Closed-form bounds for a C₁₄H₁₄ hydrocarbon with one hexagon in the Hubbard model

The molecule is C₁₄H₁₄, with the SMILES C=CC=CC(=CC=C)c1ccccc1. Its 14 carbons, numbered in that order, have one π orbital each, and the 14 bonds are 1–2–…–8, 9–10–11–12–13–14, 5–9 and 9–14. The Hamiltonian is H = −t Σ hᵢⱼ + U Σ nᵢ↑nᵢ↓, where hᵢⱼ = Σσ (c†ᵢσ cⱼσ + h.c.) hops along a bond. Here t = 1 and U = 1, so energies are in units of t.

We bracket E₀, the lowest energy of this finite lattice model with 14 π electrons, from the bond graph and its spectrum. Working figures are rounded, while bounds come from interval arithmetic.

Bounds are rounded outwards (lower ones down, upper ones up), and working figures to the nearest. Gaps and percentages come from the printed bounds.

The graph is bipartite, with the seven atoms 1, 3, 5, 7, 10, 12 and 14 on one sublattice and seven on the other, so by Lieb's theorem the ground state has spin 0. Its adjacency matrix A has no zero eigenvalues, and the eigenvalues are ±x, where y = x² solves y⁷ − 14y⁶ + 75y⁵ − 197y⁴ + 269y³ − 185y² + 55y − 4 = 0. So x = 2.25346, 1.81705, 1.54288, 1.22002, 1, 0.80455 and 0.32252. Dropping the repulsion gives E₀ ≥ −2Σx ≥ −17.921.

At half filling the repulsion equals 0.5Σ(nᵢ − 1)². Give each atom all of its repulsion and half of each hop. Its d neighbours act as one orbital with hopping √d/2, so that star's lowest energy is 0.25 − √(0.0625 + d). With two of degree 1, 10 of degree 2 and two of degree 3, E₀ ≥ −2×0.7808 − 10×1.1862 − 2×1.5000 = −16.4236.

Langer and Mattis's bound splits H − 3.5 by spin, into two copies of Tσ + 0.25Σsᵢ(nᵢσ − ½), where Tσ is one spin's hopping and sᵢ = 2nᵢ,−σ − 1 = ±1 is conserved. With s the diagonal matrix of those signs, each is at least −½tr√(A² + 0.0625 − 0.25(As + sA)). Changing sign on one sublattice reverses only the last term, so by concavity it can be dropped:
E₀ ≥ 3.5 − tr√(A² + 0.0625) ≈ 3.5 − 2(2.2673 + 1.8342 + 1.5630 + 1.2454 + 1.0308 + 0.8425 + 0.4081) = −14.8826, and the certified bound is E₀ ≥ −14.883.

From above, the free determinant has double occupancy 1/4 on each atom, so E₀ ≤ 3.5 − 2Σx ≤ −14.420.

The free determinant Φ can also be mixed with Σ(nᵢ↑ − ½)(nᵢ↓ − ½)Φ. Φ's bond orders pᵢⱼ = (sign A)ᵢⱼ are 0.866 (1–2), 0.489 (2–3), 0.774 (3–4), 0.483 (4–5), 0.700 (5–6), 0.388 (5–9), 0.513 (6–7), 0.851 (7–8), 0.612 (9–10), 0.679 (10–11) and 0.658 (11–12) up to symmetry. Before rounding, they have Σp⁴ = 3.053 over all pairs and Σp³ = 4.147 over bonds. By Wick's theorem the new state has norm² v = (14 + 2×3.053)/16 = 1.257, and lies (17.921 + 2×4.147)/(4v) = 5.214 above Φ. This two-state mixture has about −14.421 + 2.607 − √(2.607² + v), and gives E₀ ≤ −14.651.

With the two-state mixture, −14.883 ≤ E₀ ≤ −14.651, a gap of 1.6% of that state's binding energy from separate atoms. Redoing the closed-form constructions at other U gives:

U | E₀ ≥ | ≤ free determinant | ≤ two-state mixture | gap to the best of these
0.25 | −17.077 | −17.045 | −17.060 | 0.10%
0.5 | −16.291 | −16.170 | −16.230 | 0.38%
2 | −12.588 | −10.920 | −11.752 | 7.1%
3 | −10.810 | −7.420 | −9.068 | 19%
4 | −9.408 | −3.920 | −6.500 | 45%